Lattice gas on the Shastry–Sutherland lattice, with a hard core, V₃, V₄ and V₅

The infinite Shastry–Sutherland lattice has sites (1,−2), (−2,−1), (2,1), (−1,2), repeated with periods (6,0) and (0,6), with metric R² = x² + y². Each site has an occupation n = 0 or 1, and H = Σ V nᵢnⱼ, counting each pair once, with couplings labelled by symmetry class. No two particles may form a pair of class 1 or 2.

class | R² | example | pairs per site
1 | 8 | (4,−1) to (2,1) | 1/2
2 | 10 | (2,1) to (−1,2) | 2
3 | 20 | (−2,−1) to (2,1) | 1
4 | 32 | (1,−2) to (5,2) | 1/2
5 | 34 | (1,−2) to (−4,1) | 2

Bound the least energy per site E₀ at each density θ from 0 to close packing, for (V₃, V₄, V₅) = (6, 1, 2), (5, 3, −3), (−6, 3, 4), (10, −3, 3), (8, −7, 1) and (3, −1, −1).

With spatial averages θ = ⟨n⟩ and P = ⟨nᵢnⱼ⟩, the energy per site is E = V₃P₃ + (1/2)V₄P₄ + 2V₅P₅. An inequality that holds in every state of a small cluster can be averaged over all the cluster's symmetry images. That makes it a linear constraint on these moments in any configuration, periodic or not. Below, a, b, c, … are the values on a cluster's sites, in order, and brackets give the classes of their pairs. Coexisting domains of two structures attain the chord between their points (θ, E). Kanamori's method proves a chord to be E₀ by writing E minus the chord as a sum of nonnegative terms.

For (6, 1, 2), E = 6P₃ + (1/2)P₄ + 4P₅. A search of periodic cells suggests these structures, with moments (θ, P₃, P₄, P₅):
I: the empty lattice; (0, 0, 0, 0); E = 0
II: particles only where x + y ≡ 2 mod 3 (4-site cell); (1/4, 0, 0, 0); E = 0
III: particles only where y ≡ 1, 5 mod 9 (12-site cell); (1/3, 1/6, 1/3, 1/6); E = 11/6

Chord I–II is exact, as E = 6P₃ + (1/2)P₄ + 4P₅ ≥ 0.
On the 4-site cluster a (4,−1), b (2,1), c (−1,2), d (1,4) [ab, bc, bd, cd excluded; ac, ad in class 5], the integer N = a+b+c+d has ⟨N⟩ = 4θ and ⟨N²⟩ = 4θ + 4P₅, so (N−1)(N−2) ≥ 0 gives L₁ = 1 − 4θ + 2P₅ ≥ 0.
On the rhombus a (1,−2), b (4,−1), c (2,1), d (5,2) [ab, ac, bc, bd, cd excluded; ad in 4], N = a+b+c+d has ⟨N⟩ = 4θ and ⟨N²⟩ = 4θ + 2P₄, so (N−1)(N−2) ≥ 0 gives L₂ = 1 − 4θ + P₄ ≥ 0.
On the square a (1,−2), b (−2,−1), c (2,1), d (−1,2) [ab, ac, bd, cd excluded; ad, bc in 3], N = a+b+c+d has ⟨N⟩ = 4θ and ⟨N²⟩ = 4θ + 4P₃, so (N−1)(N−2) ≥ 0 gives L₃ = 1 − 4θ + 2P₃ ≥ 0.
Chord II–III is exact, as E − (22θ − 11/2) = 2L₁ + (1/2)L₂ + 3L₃ ≥ 0.
On (1,−2), (5,2) [in class 4], L₄ = ⟨b(1−a)⟩ = θ − P₄ ≥ 0.
Also 1/3 − θ = (1/3)L₂ + (1/3)L₄, so III is close-packed.

So at chemical potential μ the ground state has θ = 1/4 for 0 < μ < 22. A linear program at fixed θ also bounds E₀, starting from the range that the one-site moment leaves each term alone (Fréchet's inequalities). The table gives its bound at the θ of II and III as larger clusters are admitted, and the worst gap there, relative to |E| = 11/6 of III.

θ | 1/4 | 1/3 | gap
each term alone (Fréchet) | 0 | 0 | 100%
plus L on ≤ 4 sites | 0 | 11/6 | 0

For (5, 3, −3), E = 5P₃ + (3/2)P₄ − 6P₅. The candidates are:
I: θ = 0, E = 0
IV: particles only where y ≡ 4, 11 mod 12 (8-site cell); (1/4, 0, 0, 1/8); E = −3/4
III: θ = 1/3, E = 1/3

On (4,−1), (−1,2), (1,4) [bc excluded; ab, ac in 5], (b+c−a)(b+c−a−1) ≥ 0 gives L₅ = θ − 2P₅ ≥ 0.
Chord I–IV is exact, as E + 3θ = 3L₅ + 5P₃ + (3/2)P₄ ≥ 0.
Chord IV–III is exact, as E − (13θ − 4) = (3/2)L₂ + (5/2)L₃ + 3L₅ ≥ 0.
So θ = 1/4 for −3 < μ < 13. At θ = 1/4 the linear program's bound, with Fréchet's inequalities always kept, drops from −3/4 to −3/2 without L₅. No other single L matters there.

For (−6, 3, 4), E = −6P₃ + (3/2)P₄ + 8P₅. The candidates are:
I: θ = 0, E = 0
V: particles only where x − y ≡ 1, 11 mod 12 (8-site cell); (1/4, 1/4, 0, 0); E = −3/2
III: θ = 1/3, E = 5/6

On (−2,−1), (2,1), (1,4) [bc excluded; ab in 3; ac in 5], (b+c−a)(b+c−a−1) ≥ 0 gives L₆ = θ − P₃ − P₅ ≥ 0.
Chord I–V is exact, as E + 6θ = 6L₆ + (3/2)P₄ + 14P₅ ≥ 0.
Chord V–III is exact, as E − (28θ − 17/2) = 7L₁ + (3/2)L₂ + 6L₆ ≥ 0.
So θ = 1/4 for −6 < μ < 28.

For (10, −3, 3), E = 10P₃ − (3/2)P₄ + 6P₅. The candidates are:
I: θ = 0, E = 0
VI: particles only where x − y ≡ 1, 2 mod 9 (12-site cell); (1/6, 0, 1/6, 0); E = −1/4
II: θ = 1/4, E = 0
III: θ = 1/3, E = 13/6

Chord I–VI is exact, as E + (3/2)θ = (3/2)L₄ + 10P₃ + 6P₅ ≥ 0.
On a (1,−2), b (−2,−1), c (4,−1), d (2,1), e (−1,2), f (5,2), g (1,4), add these lines, whose means follow the arrows:
  f − (b + c + d + e + g) → −4θ
  2ae + bd + fg → 4P₃
  −2af → −2P₄
  bg + ce + cg → 3P₅
  bc − ef → 0, in a further class 6, with R² = 36
Over 23 allowed states the least sum is −1, so L₇ = 1 − 4θ + 4P₃ − 2P₄ + 3P₅ ≥ 0.
Chord VI–II is exact, as E − (3θ − 3/4) = (3/4)L₇ + 7P₃ + (15/4)P₅ ≥ 0.
On (1,−2), (−1,2), (5,2) [ab in 3; ac in 4; bc in 6], (a+b−c)(a+b−c−1) ≥ 0 gives θ + P₃ − P₄ − P₆ ≥ 0. On a (1,−2), b (−2,−1), c (2,1), d (−1,2), e (1,4) [ab, ac, bd, cd, ce, de excluded; ad, bc in 3; be in 5; ae in 6], N = a+b+c+d+e has ⟨N⟩ = 5θ and ⟨N²⟩ = 5θ + 4P₃ + 2P₅ + 2P₆, so (N−1)(N−2) ≥ 0 gives 1 − 5θ + 2P₃ + P₅ + P₆ ≥ 0. Adding these two cancels P₆ and leaves L₈ = 1 − 4θ + 3P₃ − P₄ + P₅ ≥ 0.
Chord II–III is exact, as E − (26θ − 13/2) = (9/4)L₁ + (11/4)L₃ + (3/2)L₈ ≥ 0.
So θ = 1/6 for −3/2 < μ < 3 and θ = 1/4 for 3 < μ < 26. At θ = 1/3 the linear program's bound drops from 13/6 to 19/10 without L₁. No other single L matters there.

For (8, −7, 1), E = 8P₃ − (7/2)P₄ + 2P₅. The candidates are:
I: θ = 0, E = 0
VI: θ = 1/6, E = −7/12
VII: particles only at (4,−7), (−1,−4), (7,−2), (2,1), (−7,2), (−2,5), (8,7), (−5,10), with periods (18,0), (0,18) (36-site cell); (2/9, 0, 2/9, 1/9); E = −5/9
III: θ = 1/3, E = 1/2

Chord I–VI is exact, as E + (7/2)θ = (7/2)L₄ + 8P₃ + 2P₅ ≥ 0.
Chord VI–VII is exact, as E − ((1/2)θ − 2/3) = (13/6)L₄ + (2/3)L₇ + (16/3)P₃ ≥ 0.
Chord VII–III is exact, as E − ((19/2)θ − 8/3) = (5/6)L₄ + (1/3)L₅ + (8/3)L₈ ≥ 0.
So θ = 1/6 for −7/2 < μ < 1/2 and θ = 2/9 for 1/2 < μ < 19/2.

For (3, −1, −1), E = 3P₃ − (1/2)P₄ − 2P₅. The candidates are:
I: θ = 0, E = 0
VII: θ = 2/9, E = −1/3
VIII: particles only at (5,−10), (10,−7), (−10,−5), (−1,−4), (5,−4), (10,−1), (−4,1), (2,1), (7,4), (13,4), (−8,5), (2,7), (7,10), (−2,11), (−7,14), (1,16), with periods (24,−6), (6,24) (68-site cell); (4/17, 0, 3/17, 2/17); E = −11/34
IX: particles only at (−7,−4), (−1,−4), (5,−4), (10,−1), (−4,1), (2,1), (−13,2), (7,4), (13,4), (−8,5), (2,7), (7,10), (−2,11), (1,16), with periods (18,−12), (6,24) (56-site cell); (1/4, 1/56, 5/28, 1/8); E = −2/7
III: θ = 1/3, E = 0

Chord I–VII is exact, as E + (3/2)θ = (1/2)L₄ + L₅ + 3P₃ ≥ 0.
Chord VII–VIII is exact, as E − ((3/4)θ − 1/2) = (5/4)L₅ + (1/2)L₈ + (3/2)P₃ ≥ 0.
On a (2,−5), b (−1,−4), c (1,−2), d (−2,−1), e (4,−1), f (−4,1), g (2,1), k (8,1), l (−1,2), m (5,2), o (1,4), p (7,4), r (4,5), s (2,7), add:
  2(f + s) − 2(a + e + k) − 3(c + d + m + r) − 5(l + o) − 6g → −30θ
  5(cl + mo) + 3(dg + gr) + 2(ae + ek) → 20P₃
  −2cm → −2P₄
  2(do + lr) − (cf + fo + ls + ms) − 2(bf + ps) → −4P₅
  2(am + ck) − 2(cr + dm) → 0, in a further class 7, with R² = 58
  2ak − 2fs → 0, in a further class 9, with R² = 72
Over 356 allowed states the least sum is −8, so L₉ = 4 − 15θ + 10P₃ − P₄ − 2P₅ ≥ 0.
Chord VIII–IX is not proved: E − ((18/7)θ − 164/175) = (361/350)L₅ + (62/175)L₈ + (51/350)L₉ + (12/25)P₃ ≥ 0 falls 3/350 short, at moments (6/25, 0, 4/25, 3/25) for which no structure was found.
Chord IX–III is exact, as E − ((24/7)θ − 8/7) = (13/14)L₅ + (2/7)L₈ + (3/14)L₉ ≥ 0.
So θ = 2/9 for −3/2 < μ < 3/4. This leaves out the structures next to an unproved chord. At θ = 2/9 the linear program's bound drops from −1/3 to −5/9 without L₅. No other single L matters there.

The searches whose results were kept took 1 s.